The Hartree–Fock weight in quartet BP⁺, from energy moments

BP⁺ has a bond of 1.86 Å, with z pointing from B to P. Ĥ is the Coulomb Hamiltonian of 7 electrons (12 more are frozen) in 8 orbitals: 5σ² 6σ² 7σ¹ 2π² of Hartree–Fock (ROHF) in cc-pVTZ, and the 3 virtual combinations closest to the STO-3G space. Its rounded integrals define a finite-basis problem, not the continuum one. Energies are in mEh, with totals counted from E(ROHF) = −365.016 Eh. The spin-averaged Fock levels are 5σ −1081 (67% on P), 6σ −759 (71% on P), 7σ −455 (91% on B), 2π −453 (77% on P), 3π −84 (77% on B) and 8σ 207 (54% on P). Percentages are uncertified weights of orbitals on atoms and, below, of vectors in excitations i → a of the ROHF determinant (only the largest are listed).

ψ is the lowest of 352 ⁴A₂ states (in C₂v), with energy E₀. Bound w = |⟨Φ|ψ⟩|², for the ROHF determinant Φ, from its Lanczos coefficients a_k (diagonal) and b_k, which encode its energy moments, and a sharp floor under the second level. Bounds are rounded outwards. Widths are taken from the printed bounds; other table entries, intermediate steps and diagnostics use unrounded values.

As exceptions, (V/D)², the share of the variance and the share of the slack come from the printed numbers.

The second ⁴A₂ level (61% 6σ → 7σ), rounded down, is β = 119. A verified Cholesky factorization of Ĥ − β plus a rank-one term proves that only ψ lies below it (this step needs the whole matrix, and is not timed below). So w is Φ's whole weight below 119. These are the heaviest excitations in ψ, each with the norm V and mean energy D of its part of ĤΦ, and the first-order weight (V/D)² (all uncertified):
excitation | coupling V | energy D | (V/D)² | weight in ψ
6σ 2π → 7σ 3π | 51 | 761 | 0.0045 | 0.0082
6σ 2π → 3π 8σ | 93 | 1055 | 0.0078 | 0.0073
5σ 6σ → 2π 3π | 73 | 876 | 0.0069 | 0.0066
6σ 7σ → 3π² | 36 | 593 | 0.0037 | 0.0056
2π² → 3π² | 54 | 624 | 0.0075 | 0.0050

Their V² make up 40% of the variance, b₁² = 229.30². With a₁ = 0, Cantelli's inequality gives w ≥ 119²/(119² + 229.30²) ≈ 0.212. Next, a₂ = 1136.00, so the Ritz values are 568 ∓ √(568² + 229.30²) = −44.54 and 1180.54. As E₀ is below the first, averaging (Ĥ − 1180.54)² in Φ gives w ≤ (229.30² + 1180.54²)/1225.08² ≈ 0.964 (Gauss). For the other side, the pivots of the Lanczos matrix minus β start from d₁ = −119, with d₂ = 1136.00 − 119 + 229.30²/119 = 1458.8. Closing the chain with a* = β + b₂²/d₂ = 119 + 488.14²/1458.8 = 282.3 makes β an eigenvalue, with the levels −89.8, 119 and 1389.1 (Gauss–Radau) and the lowest eigenvector (1, −0.3916, 0.5137). No spectrum with these moments has less weight below β (Chebyshev–Markov–Stieltjes), so w ≥ 1/(1 + 0.3916² + 0.5137²) ≈ 0.705.

Repeating this for 10 steps (0.8 ms to find a_k and b_k), the lowest levels also enclose E₀ (Lehmann, Ritz). The last column uses the uncertified w = 0.92623:
k | a_k | b_k | d_k | a* | E₀ ≥ | E₀ ≤ | w ≥ | w ≤ | width/(1 − w)
1 | 0 | 229 | −119 | −323 | −441.9 | 0 | 0.212 | 1 | 11
2 | 1136 | 488 | 1459 | 282 | −89.9 | −44.5 | 0.705 | 0.964 | 3.5
3 | 1518 | 790 | 1235 | 624 | −62.4 | −50.8 | 0.858 | 0.949 | 1.2
4 | 1926 | 1074 | 1302 | 1004 | −57.1 | −52.6 | 0.900 | 0.942 | 0.57
5 | 1994 | 985 | 990 | 1099 | −55.7 | −53.7 | 0.913 | 0.936 | 0.31
6 | 2138 | 1014 | 1038 | 1110 | −55.11 | −54.25 | 0.919 | 0.931 | 0.16
7 | 2301 | 1039 | 1191 | 1026 | −54.86 | −54.48 | 0.9225 | 0.9283 | 0.079
8 | 2605 | 1213 | 1579 | 1051 | −54.72 | −54.56 | 0.9246 | 0.9273 | 0.037
9 | 2120 | 926 | 1069 | 921 | −54.667 | −54.605 | 0.9255 | 0.9268 | 0.018
10 | 2227 | 975 | 1306 | 847 | −54.643 | −54.619 | 0.92598 | 0.92649 | 0.0069

At k = 3, 75% of the slack is in the lower bound, whose spectrum puts 0.10 at 119. The true second level has 0.0035, and the heaviest excited levels have 0.021 at 208 (62% 2π → 3π), 0.0048 at 803 (21% 5σ 7σ → 3π²) and 0.0047 at 837 (17% 6σ² → 7σ 8σ), uncertified. Lowering β to 32 or −20 would leave w ≥ 0.681 or 0.244. Knowing E₀ = −54.63 would give Eckart's w ≥ 119/173.63 ≈ 0.685, and Gordon's w ≤ 1/(1 + (54.63/229.30)²) ≈ 0.947, and then [0.893, 0.936] at k = 2, [0.916, 0.931] at k = 3 and [0.9220, 0.9279] at k = 4.

Varying B–P, with new orbitals each time:
B–P | b₁ | a₂ | b₂ | β | w ≥ (Cantelli) | w at k = 2 | w later | heaviest excitation
1.60 Å | 231 | 1380 | 567 | 167 | 0.342 | [0.796, 0.975] | [0.9491, 0.9541] at k = 6 | 0.67% 5σ 6σ → 2π 3π
1.86 Å | 229 | 1136 | 488 | 119 | 0.212 | [0.705, 0.964] | [0.9246, 0.9273] at k = 8 | 0.82% 6σ 2π → 7σ 3π
2.20 Å | 211 | 852 | 398 | 74 | 0.109 | [0.584, 0.948] | [0.8820, 0.8852] at k = 9 | 1.7% 6σ → 8σ
2.50 Å | 201 | 691 | 292 | 76 | 0.124 | [0.655, 0.932] | [0.8988, 0.9024] at k = 8 | 3.5% 6σ² → 3π²
3.00 Å | 190 | 616 | 176 | 96 | 0.203 | [0.813, 0.926] | [0.9131, 0.9160] at k = 6 | 4.6% 6σ² → 3π²

So w is lower at 2.20 Å than at any other value shown.